A spin-3 Bose gas with collision energies 4, 0, 7, 2: bounds for all particle numbers

N bosons of spin f = 3 share one spatial mode, so each has 7 states. With n_F the number of pairs of total spin F = 0, 2, 4, 6,
H = 4 n₀ + 7 n₄ + 2 n₆.
Bound the ground-state energy E_N for every N, and the energy per pair e = lim 2E_N/N².

Bounds are rounded outwards (lower ones down, upper ones up). Gaps and percentages come from the printed numbers.

The energy per pair is linear in the fractions x_F of pairs with each F, and any condensate bounds it from above. In one Zeeman state the x_F are squared Clebsch–Gordan coefficients, and the energies are about 2 for |3⟩, 4.273 for |2⟩, 2.727 for |1⟩ and 3.074 for |0⟩. The lowest has x = (0, 0, 0, 1). Among all superpositions of two Zeeman states, the following have the two lowest interior minima. The state √p |3⟩ + √(1 − p) |−3⟩ has 2 p² + 2 (1 − p)² + (908/231) p(1 − p), which is 458/231 ≤ 1.983 at p = 1/2. The state √p |2⟩ + √(1 − p) |0⟩ has (47/11) p² + (710/231) (1 − p)² + (82/33) p(1 − p), which is at most 2.384 at p = 0.377. A search over all 7 amplitudes finds nothing below the best of these, so e ≤ 1.983, with x ≈ (0.143, 0.298, 0.058, 0.501).

For k = 1, …, 6, the rank-k multipole's square, N + 2 Σ R_k(F) n_F with the 6j symbol R_k(F) = 7{3 3 F; 3 3 k}, isn't negative. So G_k = Σ R_k(F) x_F ≥ −1/(N − 1), which tends to 0. Minimizing over the x_F under such conditions bounds e from below. Start from e ≥ 0 at x₂ = 1, and each time impose the violated one that gains most.
1. G₄ = (198 x₀ − 99 x₂ + 97 x₄ + 9 x₆)/198 is −0.5 there. Imposing G₄ ≥ 0 gives e ≥ 1.333, at x₀ = 1/3 and x₂ = 2/3. In its place, G₁ (which was −0.75) would give 1.000.
2. G₁ = (−12 x₀ − 9 x₂ − 2 x₄ + 9 x₆)/12 is −5/6 there. Imposing G₁ ≥ 0 gives e ≥ 1.619, at x₀ = 1/7, x₂ = 1/3 and x₆ = 11/21. In its place, G₃ (which was −0.22) would give 1.619 and G₅ (which was −0.056) would give 1.619.
All 6 now hold. As Σ x_F = 1,
4 x₀ + 7 x₄ + 2 x₆ = 34/21 + (286/105) G₄ + (12/35) G₁ + (554/135) x₄,
so for every N, (34/21) N(N − 1) − (46/15) N ≤ 2E_N ≤ (458/231) N(N − 1).

Unrounded, the best condensate has G₁ = 0, G₂ ≈ 0.42, G₃ = 0, G₄ ≈ 0.045, G₅ = 0, G₆ ≈ 0.27. With its energy rounded up to 1.983, the excess of 0.364 over 1.619 comes from the certificate's terms (multiplier times value in the unrounded state), led by (554/135)·0.0584 for x₄ (66%) and (286/105)·0.0455 for G₄ (34%).

Any q of the bosons have at least the q-particle ground energy, so that energy per pair also bounds e. It can be taken for the plain H, or after subtracting the best multiples of the G_k.
q | levels | e ≥, plain | e ≥, with G_k | gap | time
2 | 4 | 0.000 | 1.619 | 27% | <1 ms
3 | 8 | 1.080 | 1.690 | 22% | 0.1 s
4 | 18 | 1.609 | 1.733 | 19% | 0.1 s
6 | 58 | 1.769 | 1.818 | 12% | 0.1 s
8 | 151 | 1.837 | 1.867 | 8.7% | 0.2 s
12 | 676 | 1.882 | 1.901 | 6.1% | 1 s
Gaps are shares of 93/28 − 1.983, the gain over the mean pair energy. So 1.901 ≤ e ≤ 1.983, with the lower bound from the row q = 12, whose own certificate isn't printed. With the energy capped at that upper bound, the linear program proves that the optimal condensate has a spin per boson, √(12 G₁), of at most 2.98.

At finite N, the bounds on E_N are:
N | ≥ (same certificate) | ≥ (linear program at this N) | ≤ (diagonalization) | ≤ (condensate)
8 | 33.0 | 33.0 | 51.5 | 55.6
9 | 44.4 | 44.4 | 66.9 | 71.4
12 | 88.4 | 88.4 | 124.3 | 130.9
16 | 169.7 | 169.7 | 228.9 | 238.0
24 | 410.0 | 410.0 | 533.3 | 547.3